Temple and Schur bounds for Cu₅ as a strip of 3 edge-sharing triangles

All 5 sites are Cu²⁺ (s = 1/2). H = Σ J Sᵢ·Sⱼ over 7 bonds (model values, cm⁻¹):
J = 80 on 2–4
J = 50 on 1–3, 3–5
J = 30 on 1–2, 2–3, 3–4, 4–5
Bound E(S), the lowest energy of total spin S, and find the ground state's spin.

Bounds are rounded outwards (lower ones down, upper ones up), and the terms of Schur's sum are rounded up. Errors and differences come from the printed numbers.

With S(…) summing spins, H is H₀ = 50 S(1,5)·S₃ + 80 S₂·S₄ + 30 S(1,3,5)·S(2,4) plus V = −30 S₁·S₄ − 30 S₂·S₅. If S(1,5), S(1,3,5) and S(2,4) have spins a, b and c, H₀ has Kambe's levels ε = −25 a(a+1) + 10 b(b+1) + 25 c(c+1) + 15 S(S+1) − 78.75. Piece by piece,
  −30 S₁·S₄ ≥ −30×(1/2)×(1/2) = −7.5
  −30 S₂·S₅ ≥ −30×(1/2)×(1/2) = −7.5
So V ≥ −7.5 − 7.5 = −15.

By Weyl, a sector's nth level is at least its nth ε − 15; ρ is this bound for n = 2. Its first Kambe state has ⟨H⟩ = η ≥ E, where each bond of V adds J × projection factors × the dot product of the groups it joins. V's squared elements w to other states follow from 6j symbols, and only nonzero ones are listed. Temple gives E ≥ η − Σw/(ρ − η) if η < ρ. The Schur complement gives E ≥ L if L < ρ and Σ w/(ε − 15 − L) ≤ η − L.

S = 1/2, 5 multiplets: (a, b, c) = (1, 1/2, 0) at ε = −110, (0, 1/2, 0) at −60, (1, 1/2, 1) at −60, (1, 3/2, 1) at −30, …
  η = −110 + 0 + 0 = −110, and ρ = −75.
  To (0, 1/2, 1) at −10: w = (−30 − 30)²×1/16 = 225
  Temple: E ≥ −110 − 225/35 ≥ −116.43.
  Schur: L = −112.57 works, as 225/87.57 ≤ 2.57 ≤ 2.57.

S = 3/2, 4 multiplets: (a, b, c) = (1, 3/2, 0) at ε = −35, (1, 1/2, 1) at −15, (1, 3/2, 1) at 15, (0, 1/2, 1) at 35.
  η = −35 + 0 + 0 = −35, and ρ = −30.
  To (0, 1/2, 1) at 35: w = (−30 − 30)²×1/16 = 225
  Temple: E ≥ −35 − 225/5 ≥ −80.00, worse than Weyl's −50.
  Schur: L = −38.83 works, as 225/58.83 ≤ 3.825 ≤ 3.83.

Diagonalization certifies −112.202 ≤ E(1/2) ≤ −112.201. Errors from that upper end, relative to η − E ≈ −110 + 112.201 = 2.201, with Schur and Ritz keeping the lowest Kambe states exactly:
  Weyl: ≥ −125 (582%)
  Temple: ≥ −116.43 (192%)
  1 to 4 states: ≥ −112.57 (17%), ≤ −110 (100%)
With the true second level, about −71.94, in place of ρ, Temple's formula would give −110 − 225/38.06 ≈ −115.91, an error of 169%.

For other spins Weyl gives E(5/2) ≥ 75 from (1, 3/2, 1). So S = 1/2 is lowest, by between −38.83 + 112.201 = 73.371 and −35 + 112.202 = 77.202 cm⁻¹.